Checking a proposed bound for a compass model in a field on a graph of six sites and seven bonds

Each site has a spin ½ with Pauli matrices X, Y, Z, and a string is a product of these. A bound on the lowest eigenvalue E₀ is claimed by adding the numbered lines. Is the proof sound, and is the claim true?
  (a) H = −3Z₁Z₂ − 3Z₂Z₃ − 2X₂X₄ − 2Y₂Y₅ − 3X₂X₆ − 2Y₄Y₆ − 2Z₅Z₆ − Y₁ − Y₂ − Y₃ − 2Y₄ − 2Y₅ − Y₆
    (1) −Y₁ ≥ −1
    (2) −3Z₁Z₂ − Y₂ − 2X₂X₄ ≥ −√14, as these anticommute
    (3) −3Z₂Z₃ − 2Y₂Y₅ − 3X₂X₆ ≥ −√22, as these anticommute
    (4) −Y₃ ≥ −1
    (5) −2Y₄ ≥ −2
    (6) −2Y₅ − 2Z₅Z₆ − 2Y₄Y₆ ≥ −2√3, as these anticommute
    (7) −Y₆ ≥ −1
    Claim: E₀ ≥ −5 − 2√3 − √14 − √22
  (b) H = −2X₁X₂ − 2Z₂Z₃ − 2Z₂Z₄ − 2X₂X₅ − 2Y₂Y₆ − 4X₄X₆ − 2Z₅Z₆ − 2X₁ − X₂ − 2X₃ − X₄ − X₅ − X₆
    (1) −2X₁ ≥ −2
    (2) −X₂ ≥ −1
    (3) −2X₁X₂ ≥ −2
    (4) −2Z₂Z₃ ≥ −2
    (5) −X₄ ≥ −1
    (6) −2Z₂Z₄ − 2X₂X₅ ≥ −2√2, as these anticommute
    (7) −X₅ ≥ −1
    (8) −X₆ ≥ −1
    (9) −4X₄X₆ − 2Z₅Z₆ − 2Y₂Y₆ ≥ −2√6, as these anticommute
    Claim: E₀ ≥ −10 − 2√2 − 2√6

Proved bounds are rounded outwards (lower ones down, upper ones up). Percentages come from the rounded numbers as printed.

(a) Line by line:
(1) (−Y₁)² = 1, so the minimum is −1.
(2) (−3Z₁Z₂ − Y₂ − 2X₂X₄)² = 14, so the minimum is −√14.
(3) (−3Z₂Z₃ − 2Y₂Y₅ − 3X₂X₆)² = 22, so the minimum is −√22.
(4) (−Y₃)² = 1, so the minimum is −1.
(5) (−2Y₄)² = 4, so the minimum is −2.
(6) Y₅ and Y₄Y₆ commute, and leave the cross term 2(−2Y₅)(−2Y₄Y₆) = 8Y₄Y₅Y₆. The square is 12 + 8Y₄Y₅Y₆, so the minimum is −2√5, not −2√3.
(7) (−Y₆)² = 1, so the minimum is −1.
The left sides add up to H. With line (6) corrected, the argument proves only E₀ ≥ −1 − √14 − √22 − 1 − 2 − 2√5 − 1 = −5 − 2√5 − √14 − √22 ≥ −17.9043, against the claimed −5 − 2√3 − √14 − √22 ≈ −16.8962.

For an upper bound, start from the state with Y₁ = Y₂ = Y₃ = Y₄ = Y₅ = Y₆ = 1. With c = cos θ and s = sin θ, U = exp(iθG/2) has U†PU = cP + i·sPG if P anticommutes with G. Apply U in turn for
  G = X₂Z₃, c₁ = 4/5, s₁ = −3/5
  G = X₁Z₂, c₂ = 4/5, s₂ = −3/5
  G = X₂Z₆, c₃ = 12/13, s₃ = 5/13
  G = Z₅X₆, c₄ = 24/25, s₄ = −7/25
Only products of the fixed strings have nonzero means in the starting state, so ⟨Z₁Z₂⟩ = −s₂c₃ = 36/65, ⟨Z₂Z₃⟩ = −s₁c₃ = 36/65, ⟨X₂X₄⟩ = 0, ⟨Y₂Y₅⟩ = c₁c₂c₃c₄ = 4608/8125, ⟨X₂X₆⟩ = s₃ = 5/13, ⟨Y₄Y₆⟩ = ⟨Y₆⟩ = c₃c₄ = 288/325, ⟨Z₅Z₆⟩ = −c₃s₄ = 84/325, ⟨Y₁⟩ = c₂ = 4/5, ⟨Y₂⟩ = c₁c₂c₃ = 192/325, ⟨Y₃⟩ = c₁ = 4/5, ⟨Y₄⟩ = 1, ⟨Y₅⟩ = c₄ = 24/25. This gives ⟨H⟩ = −3·(36/65) − 3·(36/65) − 2·(4608/8125) − 3·(5/13) − 2·(288/325) − 2·(84/325) − 4/5 − 192/325 − 4/5 − 2 − 2·(24/25) − 288/325 ≤ −14.8973. That does not contradict the claim.

On any set of mutually anticommuting strings P, Σ⟨P⟩² ≤ 1, because the operator Σ⟨P⟩P has the mean Σ⟨P⟩² and squares to that same number. These inequalities can be added with weights. The weighted sets
  3 × {Z₁Z₂, Y₁}
  3 × {Z₂Z₃, Y₃}
  4 × {Z₂Z₃, X₂X₄, Y₂}
  5 × {X₂X₄, Y₄}
  1 × {Z₂Z₃, X₂X₄, Y₂Y₅}
  6 × {Z₁Z₂, Y₂Y₅, X₂X₆}
  1 × {Z₂Z₃, Y₂Y₅, X₂X₆}
  5 × {Z₅Z₆, Y₅}
  3 × {X₂X₆, Z₅Z₆, Y₆}
  5 × {X₂X₆, Y₄Y₆, Z₅Z₆}
add up to 9⟨Z₁Z₂⟩² + 9⟨Z₂Z₃⟩² + 10⟨X₂X₄⟩² + 8⟨Y₂Y₅⟩² + 15⟨X₂X₆⟩² + 5⟨Y₄Y₆⟩² + 13⟨Z₅Z₆⟩² + 3⟨Y₁⟩² + 4⟨Y₂⟩² + 3⟨Y₃⟩² + 5⟨Y₄⟩² + 5⟨Y₅⟩² + 3⟨Y₆⟩² ≤ 36. By Cauchy–Schwarz, with each squared coupling divided by its coefficient in that sum,
  ⟨H⟩² ≤ 36·(9/9 + 9/9 + 4/10 + 4/8 + 9/15 + 4/5 + 4/13 + 1/3 + 1/4 + 1/3 + 4/5 + 4/5 + 1/3) = 17451/65,
so E₀ ≥ −16.3853. The claim is true, though its proof was not sound.

Hence −16.3853 ≤ E₀ ≤ −14.8973, a gap of 10% of the trial energy's depth below the spectrum's mean (at 0). Numerically (uncertified) E₀ ≈ −15.4324, so the lower bound has 64% of the slack.

(b) Line by line:
(1) (−2X₁)² = 4, so the minimum is −2.
(2) (−X₂)² = 1, so the minimum is −1.
(3) (−2X₁X₂)² = 4, so the minimum is −2.
(4) (−2Z₂Z₃)² = 4, so the minimum is −2.
(5) (−X₄)² = 1, so the minimum is −1.
(6) (−2Z₂Z₄ − 2X₂X₅)² = 8, so the minimum is −2√2.
(7) (−X₅)² = 1, so the minimum is −1.
(8) (−X₆)² = 1, so the minimum is −1.
(9) (−4X₄X₆ − 2Z₅Z₆ − 2Y₂Y₆)² = 24, so the minimum is −2√6.
The left sides add up to H − (−2X₃), not to H. With the missing term bounded by its size, the argument proves only E₀ ≥ −2 − 1 − 2 − 2 − 1 − 2√2 − 1 − 1 − 2√6 − 2 = −12 − 2√2 − 2√6 ≥ −19.7275, against the claimed −10 − 2√2 − 2√6 ≈ −17.7274.

For an upper bound, start from the state with X₁ = X₂ = X₃ = X₄ = X₅ = X₆ = 1. Apply U in turn for
  G = Z₂Y₃, c₁ = 24/25, s₁ = 7/25
  G = X₄Z₅Y₆, c₂ = 24/25, s₂ = 7/25
  G = Z₂Y₄, c₃ = 40/41, s₃ = 9/41
  G = Y₂X₄Z₆, c₄ = 40/41, s₄ = −9/41
Then ⟨X₁X₂⟩ = ⟨X₂⟩ = c₁c₃c₄ = 1536/1681, ⟨Z₂Z₃⟩ = s₁c₄ = 56/205, ⟨Z₂Z₄⟩ = s₃ = 9/41, ⟨X₂X₅⟩ = c₁c₂c₃c₄ = 36864/42025, ⟨Y₂Y₆⟩ = −c₂c₃s₄ = 1728/8405, ⟨X₄X₆⟩ = c₂c₃c₄ = 1536/1681, ⟨Z₅Z₆⟩ = s₂ = 7/25, ⟨X₁⟩ = 1, ⟨X₃⟩ = c₁ = 24/25, ⟨X₄⟩ = c₃ = 40/41, ⟨X₅⟩ = c₂ = 24/25, ⟨X₆⟩ = c₂c₄ = 192/205. This gives ⟨H⟩ = −2·(1536/1681) − 2·(56/205) − 2·(9/41) − 2·(36864/42025) − 2·(1728/8405) − 4·(1536/1681) − 2·(7/25) − 2 − 1536/1681 − 2·(24/25) − 40/41 − 24/25 − 192/205 ≤ −16.8993. That does not contradict the claim.

The weighted sets
  4 × {X₁}
  4 × {Z₂Z₃, X₃}
  2 × {Z₂Z₄, X₄}
  2 × {Z₅Z₆, X₅}
  4 × {X₁X₂, Z₂Z₄, Y₂Y₆}
  4 × {Z₂Z₃, X₂X₅, Y₂Y₆}
  1 × {Z₂Z₃, Y₂Y₆, X₂}
  1 × {Z₂Z₄, Y₂Y₆, X₂}
  3 × {Z₂Z₄, Y₂Y₆, X₄X₆}
  6 × {Y₂Y₆, X₄X₆, Z₅Z₆}
  2 × {Y₂Y₆, Z₅Z₆, X₆}
add up to 4⟨X₁X₂⟩² + 9⟨Z₂Z₃⟩² + 10⟨Z₂Z₄⟩² + 4⟨X₂X₅⟩² + 21⟨Y₂Y₆⟩² + 9⟨X₄X₆⟩² + 10⟨Z₅Z₆⟩² + 4⟨X₁⟩² + 2⟨X₂⟩² + 4⟨X₃⟩² + 2⟨X₄⟩² + 2⟨X₅⟩² + 2⟨X₆⟩² ≤ 33. By Cauchy–Schwarz,
  ⟨H⟩² ≤ 33·(4/4 + 4/9 + 4/10 + 4/4 + 4/21 + 16/9 + 4/10 + 4/4 + 1/2 + 4/4 + 1/2 + 1/2 + 1/2) = 31922/105,
so E₀ ≥ −17.4362. The claim is true, though its proof was not sound.

Hence −17.4362 ≤ E₀ ≤ −16.8993, a gap of 3.2% of the trial energy's depth below the spectrum's mean (at 0). Numerically E₀ ≈ −16.9318, so the lower bound has 94% of the slack.